Temple's bound for H₅⁴⁺ as a piece of the face-centred cubic lattice

Nuclei 1–5, each of charge 1, are fixed at (0,1,0), (1,0,0), (2,1,0), (2,2,1) and (3,0,0), in units of 2.5/√2. An electron in ℝ³, at distances r₁, …, r₅ from them, has H = −½Δ − 1/r₁ − … − 1/r₅ in atomic units. We enclose its ground energy E from a trial function's mean ⟨H⟩ and variance σ².

Bounds are rounded outwards (lower ones down, upper ones up), and gaps come from the printed numbers. Each basis's ⟨H⟩ and Eckart's numerator are rounded up, and ρ and Eckart's denominator down.

The point group is C₁, and no two sites are equivalent. The distances, which the sums use unrounded, are
site | to 1 | to 2 | to 3 | to 4 | to 5 | others' charge/distance, summed | ⟨H⟩ in its 1s orbital
1 | 0 | 2.5 | 3.54 | 4.33 | 5.59 | 1.09 | −1.58
2 | 2.5 | 0 | 2.5 | 4.33 | 3.54 | 1.31 | −1.79
3 | 3.54 | 2.5 | 0 | 2.5 | 2.5 | 1.48 | −1.95
4 | 4.33 | 4.33 | 2.5 | 0 | 4.33 | 1.09 | −1.58
5 | 5.59 | 3.54 | 2.5 | 4.33 | 0 | 1.09 | −1.58

If ρ is at most the next level, then ⟨(H−E)(H−ρ)⟩ ≥ 0, so E ≥ ⟨H⟩ − σ²/(ρ − ⟨H⟩) once ⟨H⟩ < ρ. Birman–Schwinger with N Sturmian shells on each of the 5 sites and a bounded tail certifies these floors under the first three levels:
N | lowest | second | third | time
2 | −2.80 | −2.75 | −2.73 | 30 ms
4 | −2.12 | −1.88 | −1.78 | 60 ms
6 | −2.07 | −1.77 | −1.65 | 0.2 s
8 | −2.06 | −1.75 | −1.62 | 1.4 s
9 | −2.050 | −1.745 | −1.614 | 3.7 s
So take ρ = −1.75.

As a first trial function u, add up
2e^(−r₁²);
e^(−0.12r₂²) + 5e^(−r₂²);
3e^(−0.12r₃²) + 10e^(−r₃²);
2e^(−r₄²);
2e^(−r₅²).
With T = −½Δ and V = T − H, normalized u has ⟨T⟩ = 0.419, ⟨V⟩ = 2.369, ‖Tu‖² = 0.717, 2⟨Tu,Vu⟩ = 3.025 and ⟨V²⟩ = 6.542. So ⟨H⟩ is in [−1.951, −1.950] and σ² = ‖Hu‖² − ⟨H⟩² ≈ 0.717 − 3.025 + 6.542 − 3.804, from unrounded integrals, is at most 0.430, which gives E ≥ −1.951 − 0.430/0.2 ≥ −4.11.

Now give each site Gaussians with exponents 0.025×2.5ʲ, j = 0–31 for s, 1–10 for p, 1–6 for d and 2–4 for f; the interval integrals take 10 s. Temple uses the Ritz vector, and Lehmann's bound is Temple's maximized over the basis, which grows in j or in angular momentum, whichever gives the smaller σ². The split is the percentage of σ² within 0.12 of a site, from 0.12 to 1.2, and beyond 1.2 (uncertified).
basis | size | ⟨H⟩ | σ² ≤ | split | Temple | Lehmann | its gap/(−E)
s, j≤3 | 20 | −1.975 | 0.360 | 37/52/11 | −3.58 | −3.44 | 72%
s, j≤6 | 35 | −2.023 | 0.242 | 78/16/6 | −2.91 | −2.78 | 37%
s, j≤10 | 55 | −2.024 | 0.0708 | 60/19/21 | −2.29 | −2.27 | 12%
s, j≤15 | 80 | −2.024 | 0.0327 | 15/40/45 | −2.15 | −2.13 | 5.2%
sp, j≤15 | 230 | −2.0437 | 0.00631 | 67/15/18 | −2.066 | −2.065 | 1.0%
sp, j≤20 | 255 | −2.04372 | 0.00255 | 18/37/45 | −2.0525 | −2.0516 | 0.39%
spd, j≤20 | 405 | −2.04430 | 0.000660 | 65/16/19 | −2.0466 | −2.0465 | 0.11%
spd, j≤25 | 430 | −2.044309 | 0.000277 | 18/38/44 | −2.04526 | −2.04514 | 0.041%
spdf, j≤25 | 535 | −2.044344 | 6.88×10⁻⁵ | 67/16/17 | −2.04458 | −2.04456 | 0.011%
spdf, j≤31 | 565 | −2.0443447 | 2.77×10⁻⁵ | 18/39/43 | −2.044439 | −2.044416 | 0.0035%
In the last row Temple's bound is 2.77×10⁻⁵/0.294 ≈ 9.4×10⁻⁵ under ⟨H⟩, and beats the Sturmian floor −2.050.

Raising the top exponent from 6.1 to 238 divides σ² by 3.4 and lifts Temple's bound by 0.62, while the unrounded ⟨H⟩ moves by 0.002. A missing cusp costs variance in proportion to (charge × ψ)² at the site. The best ψ has |ψ| = 0.10 at {1}, |ψ| = 0.28 at {2}, |ψ| = 0.49 at {3}, |ψ| = 0.12 at {4} and |ψ| = 0.13 at {5}, which, counting every site, predicts shares of 3%, 22%, 67%, 4% and 4% (rounded to total 100%); within 0.12 of the sites, the row s, j≤6 has 2%, 20%, 69%, 4% and 5%.

Leaving out some of the 565 functions moves the two unrounded bounds as follows:
left out | ⟨H⟩ rises by | Lehmann falls by
j>10 | 6.4×10⁻⁶ | 0.13
exponents up to 0.0625 | 5.7×10⁻⁷ | 4.2×10⁻⁶
p | 0.0012 | 0.015
d | 0.00033 | 0.0035
f | 3.5×10⁻⁵ | 0.00058
those on {1} | 0.0017 | 0.0021
those on {2} | 0.012 | 0.010
those on {3} | 0.040 | 0.068
those on {4} | 0.0022 | 0.0049
those on {5} | 0.0025 | 0.0068

The second level's floor from N = 2, −2.75, is under E itself and can't serve as ρ. With ρ = −1.88 from N = 4, Temple's last gap would be 0.00017 in place of 9.4×10⁻⁵. Lehmann's method with two levels under ρ = −1.62 gives E ≥ −2.044394. Its floor for the second level, with the second Ritz value, puts that level in [−1.73440, −1.73422], which is [0.30994, 0.31018] above E. By Eckart's inequality, at most (⟨H⟩ − E)/(ρ − E) ≤ 5.0×10⁻⁵/0.294 ≤ 0.00018 of the last Ritz vector's squared norm lies outside the true state. Altogether −2.044394 ≤ E ≤ −2.0443447.